Temple and Schur bounds for Mn₃ as a triangle

Sites 1, 2 are Mn³⁺ (s = 2); site 3 is Mn⁴⁺ (s = 3/2). H = Σ J Sᵢ·Sⱼ over 3 bonds (model values, cm⁻¹):
J = 40 on 2–3
J = 35 on 1–3
J = 10 on 1–2
Bound E(S), the lowest energy of total spin S, and find the ground state's spin.

Bounds are rounded outwards (lower ones down, upper ones up), and the squared elements w and the terms of Schur's sum are rounded up. Errors and differences come from the printed numbers.

With S(…) summing spins, H is H₀ = 10 S₁·S₂ + 35 S(1,2)·S₃ plus V = 5 S₂·S₃. If S(1,2) has spin a, H₀ has Kambe's levels ε = −12.5 a(a+1) + 17.5 S(S+1) − 125.625. Also 5 S₂·S₃ ≥ −5×(3/2)×(2 + 1) = −22.5.

By Weyl, a sector's nth level is at least its nth ε − 22.5; ρ is this bound for n = 2. Its first Kambe state has ⟨H⟩ = η ≥ E, where each bond of V adds J × projection factors × the dot product of the groups it joins. V's squared elements w to other states follow from 6j symbols, and only nonzero ones are listed. Temple gives E ≥ η − Σw/(ρ − η) if η < ρ. The Schur complement gives E ≥ L if L < ρ and Σ w/(ε − 22.5 − L) ≤ η − L.

S = 5/2, 4 multiplets: a = 4 at ε = −222.5, 3 at −122.5, 2 at −47.5, 1 at 2.5.
  η = −222.5 + 5×(1/2)×(−15/2) = −241.25, and ρ = −145.
  To a = 3 at −122.5: w = 5²×135/112 < 30.14
  Temple: E ≥ −241.25 − 30.14/96.25 ≥ −241.564.
  Schur: L = −241.563 works, as 30.14/96.563 ≤ 0.3122 ≤ 0.313.

S = 3/2, 4 multiplets: a = 3 at ε = −210, 2 at −135, 1 at −85, 0 at −60.
  η = −210 + 5×(1/2)×(−6) = −225, and ρ = −157.5.
  To a = 2 at −135: w = 5²×9/5 = 45
  Temple: E ≥ −225 − 45/67.5 ≥ −225.667.
  Schur: L = −225.661 works, as 45/68.161 ≤ 0.6603 ≤ 0.661.

Diagonalization certifies −241.52445 ≤ E(5/2) ≤ −241.52444. Errors from that upper end, relative to η − E ≈ −241.25 + 241.52444 = 0.27444, with Schur and Ritz keeping the lowest Kambe states exactly:
  Weyl: ≥ −245 (1266%)
  Temple: ≥ −241.564 (14%)
  1 state: ≥ −241.563 (14%), ≤ −241.25 (100%)
  2 states: ≥ −241.52459 (0.055%), ≤ −241.5232 (0.45%)
  3 states: ≥ −241.52445 (<0.01%), ≤ −241.52444 (<0.01%)
Second-order perturbation theory, −241.25 − 30.14/100 ≈ −241.551, is too low by 9.7% of η − E.

For other spins Weyl gives E(1/2) ≥ −210 from a = 2, E(7/2) ≥ −122.5 from a = 4, E(9/2) ≥ 35 from a = 4, and no less for the rest. So S = 5/2 is lowest, by between −225.661 + 241.52444 = 15.86344 and −225 + 241.52445 = 16.52445 cm⁻¹.